A two-dimensional donor in a disc with a magnetic field: hypervirial bounds

In effective atomic units, H = ½(−i∇ + A)² − 1/r acts in the 2D continuum region r < 1.5, with ψ = 0 at r = 1.5. The vector potential A_φ = 2r describes a uniform field B = 4. States go as e^(imφ). Use moments of the density to locate E, the second level with m = −1, and its force on the wall at r = R = 1.5, meaning −∂E/∂R at fixed potential. Levels are counted within that sector.

Bounds, including intermediate ones, are rounded outwards (lower ones down, upper ones up). Gaps come from the printed numbers.

Here ½(m/r + A_φ)² = 0.5/r² − 2 + 2r². With r = 1.5x and e = 4.5E, u = √r × (radial function) obeys −u″ + Qu = eu, where Q = (3/4)/x² − 3/x − 9 + (81/4)x². Let ∫u² dx = 1 and w = u′(1)². For g(0) = 0, the commutator with g∂ + ∂g gives ⟨Dg⟩ = g(1)w, where Dg = ½g‴ + 2(e − Q)g′ − Q′g. So
  g = x: w = 2e + 3⟨1/x⟩ + 18 − 81⟨x²⟩
  g = x²: w = 4e⟨x⟩ − (3/2)⟨1/x⟩ + 9 + 36⟨x⟩ − (243/2)⟨x³⟩
  g = x³: w = 6e⟨x²⟩ + 15⟨x⟩ + 54⟨x²⟩ − 162⟨x⁴⟩
  g = x⁴: w = 8e⟨x³⟩ + (15/2)⟨x⟩ + 21⟨x²⟩ + 72⟨x³⟩ − (405/2)⟨x⁵⟩
  g = x⁵: w = 10e⟨x⁴⟩ + 24⟨x²⟩ + 27⟨x³⟩ + 90⟨x⁴⟩ − 243⟨x⁶⟩
  g = x⁶: w = 12e⟨x⁵⟩ + (105/2)⟨x³⟩ + 33⟨x⁴⟩ + 108⟨x⁵⟩ − (567/2)⟨x⁷⟩
  g = x⁷: w = 14e⟨x⁶⟩ + 96⟨x⁴⟩ + 39⟨x⁵⟩ + 126⟨x⁶⟩ − 324⟨x⁸⟩
  g = x⁸: w = 16e⟨x⁷⟩ + (315/2)⟨x⁵⟩ + 45⟨x⁶⟩ + 144⟨x⁷⟩ − (729/2)⟨x⁹⟩
If Dg > 0 inside and g(1) ≤ 0, the two sides have opposite signs, so no level has that e. Dg is linear in e, so checking two energies excludes all between. The windows below are placed knowing the levels, from local-energy bounds.

g = −15x³ + 89x⁴ − 201x⁵ + 220x⁶ − 118x⁷ + 25x⁸ has g(1) = 0 and
  x·Dg = e(−90x³ + 712x⁴ − 2010x⁵ + 2640x⁶ − 1652x⁷ + 400x⁸) + (885/2)x² − 3765x³ + 12531x⁴ − 19728x⁵ + 5073x⁶ + 35100x⁷ − 58770x⁸ + 38232x⁹ − (18225/2)x¹⁰.
At e = 14 that is (885/2)x² − 5025x³ + 22499x⁴ − 47868x⁵ + 42033x⁶ + 11972x⁷ − 53170x⁸ + 38232x⁹ − (18225/2)x¹⁰, which stays above 1.6x² on 0 < x < 1, coming closest near x = 0.95.
At e = 20 that is (885/2)x² − 5565x³ + 26771x⁴ − 59928x⁵ + 57873x⁶ + 2060x⁷ − 50770x⁸ + 38232x⁹ − (18225/2)x¹⁰, which stays above 0.21x² on 0 < x < 1, coming closest near x = 0.91.
This excludes 14 ≤ e ≤ 20.

g = x + x² − 256x³ + 1519x⁴ − 3577x⁵ + 4134x⁶ − 2349x⁷ + 527x⁸ has g(1) = 0 and
  x·Dg = e(2x + 4x² − 1536x³ + 12152x⁴ − 35770x⁵ + 49608x⁶ − 32886x⁷ + 8432x⁸) + 3/2 + 27x + (15177/2)x² − 67854x³ + (459405/2)x⁴ − 369540x⁵ + 130266x⁶ + 596952x⁷ − 1096101x⁸ + 761076x⁹ − (384183/2)x¹⁰.
At e = 24 that is 3/2 + 75x + (15369/2)x² − 104718x³ + (1042701/2)x⁴ − 1228020x⁵ + 1320858x⁶ − 192312x⁷ − 893733x⁸ + 761076x⁹ − (384183/2)x¹⁰, which stays above 1 on 0 < x < 1, coming closest near x = 0.26.
At e = 26 that is 3/2 + 79x + (15385/2)x² − 107790x³ + (1091309/2)x⁴ − 1299560x⁵ + 1420074x⁶ − 258084x⁷ − 876869x⁸ + 761076x⁹ − (384183/2)x¹⁰, which stays above 0.42 on 0 < x < 1, coming closest near x = 0.25.
This excludes 24 ≤ e ≤ 26.

Local-energy bounds show that the second level is the only one between e = 26 and 66, with the next Δ ≈ 53.2 higher. For each degree of g, linear programs extend chains of excluded windows inwards from those two values until the steps become small, each aimed part of the way to the known level and checked exactly. On what is left, any g with g(1) = 1 puts w between the extremes of Dg.
degree | new windows | e ≥ | e ≤ | gap/Δ | w ≥ | w ≤ | seconds
4 | 0 | 26 | 66 | 0.75 | – | – | 0.05
6 | 0 | 26 | 66 | 0.75 | – | – | 0.07
8 | 1 | 26 | 66 | 0.75 | – | – | 0.1
10 | 4 | 36 | 66 | 0.56 | – | – | 0.2
12 | 19 | 38.3 | 39.9 | 0.030 | 75.1 | 78.1 | 0.8
14 | 14 | 39.034 | 39.132 | 0.0018 | 76.41 | 76.61 | 0.7
16 | 12 | 39.060 | 39.091 | 5.8e-4 | 76.467 | 76.523 | 0.9
The best of these give 8.6800 ≤ E ≤ 8.6869, and the force w/(2R³) = w/6.75 lies between 11.3284 and 11.3368.

The eigenfunction has e ≈ 39.08, ⟨1/x⟩ ≈ 2.691, ⟨x⟩ ≈ 0.5275 and ⟨x²⟩ ≈ 0.3423 (uncertified), so the first relation reads w ≈ 78.16 + 8.07 + 18.00 − 27.73 ≈ 76.5.